A rank-one comparison for the transverse-field Ising model on a graph of six sites and ten bonds

Each site has a spin ½ with Pauli matrices X, Y, Z, and a string is a product of these. Enclose the lowest eigenvalue E₀ of
  H = Z₁Z₂ + Z₁Z₃ + 2Z₁Z₄ + 2Z₂Z₄ + 2Z₂Z₅ + Z₂Z₆ + 2Z₃Z₄ + 2Z₃Z₅ + Z₃Z₆ + 2Z₄Z₆ − 3X₁ − 2X₂ − 2X₃ − 2X₄ − 3X₅ − 3X₆

Bounds, including intermediate ones, are rounded outwards (lower ones down, upper ones up). Percentages come from the rounded numbers as printed.

Write H = T + V, with T the field. Flipping all spins changes neither. In the Z basis and in binary order from all up, with the first spin kept up, V = 16, 8, 8, 0, 0, 0, −8, −8, 4, 0, 4, 0, −4, 0, −4, 0, 4, 0, 4, 0, −4, 0, −4, 0, −8, −8, 0, 0, −8, 0, 0, 8. Adding the two minima gives E₀ ≥ −15 − 8 = −23.

By Perron–Frobenius the ground state is even under that flip, and an even excitation of T's ground state φ reverses at least two X's. In the even sector, T's lowest level is −15 and its next is Δ = 2(2 + 2) = 8 higher, so there T ≥ −7 − 8|φ⟩⟨φ|. With D = V + 11.09, this gives H + 18.09 ≥ D − Δ|φ⟩⟨φ|. As D is positive, the right side is nonnegative just when ⟨φ|D⁻¹|φ⟩ ≤ 1/Δ, and φ weights all configurations equally. Counting equal values of V together, 32⟨φ|D⁻¹|φ⟩ is
  5/3.09 + 4/7.09 + 15/11.09 + 4/15.09 + 3/19.09 + 1/27.09 ≤ 3.9941 ≤ 32/8,
which proves E₀ ≥ −18.09.

For an upper bound, start from the state with X₁ = X₂ = X₃ = X₄ = X₅ = X₆ = 1. With c = cos θ and s = sin θ, U = exp(iθG/2) has U†PU = cP + i·sPG if P anticommutes with G. Apply U in turn for
  G = Y₃Z₄, c₁ = 15/17, s₁ = −8/17
  G = Y₂Z₄, c₂ = 15/17, s₂ = −8/17
  G = Z₃Y₅, c₃ = 15/17, s₃ = −8/17
  G = Y₂Z₅, c₄ = 12/13, s₄ = −5/13
Only products of the fixed strings have nonzero means in the starting state, so ⟨Z₁Z₂⟩ = ⟨Z₁Z₃⟩ = ⟨Z₁Z₄⟩ = ⟨Z₂Z₆⟩ = ⟨Z₃Z₆⟩ = ⟨Z₄Z₆⟩ = 0, ⟨Z₂Z₄⟩ = s₂c₄ + s₁c₂s₃s₄ = −32544/63869, ⟨Z₂Z₅⟩ = s₁s₂s₃c₄ + c₂s₄ = −27819/63869, ⟨Z₃Z₄⟩ = s₁ = −8/17, ⟨Z₃Z₅⟩ = s₃ = −8/17, ⟨X₁⟩ = ⟨X₆⟩ = 1, ⟨X₂⟩ = c₂c₄ − s₁s₂s₃s₄ = 49460/63869, ⟨X₃⟩ = c₁c₃ = 225/289, ⟨X₄⟩ = c₁c₂ = 225/289, ⟨X₅⟩ = c₃c₄ = 180/221. This gives ⟨H⟩ = 2·(−32544/63869) + 2·(−27819/63869) + 2·(−8/17) + 2·(−8/17) − 3 − 2·(49460/63869) − 2·(225/289) − 2·(225/289) − 3·(180/221) − 3 ≤ −16.8789.

Hence −18.09 ≤ E₀ ≤ −16.8789, a gap of 64% of the trial energy's depth below the lowest level of the field alone (at −15). Numerically (uncertified) E₀ ≈ −17.5588, so the upper bound has 56% of the slack.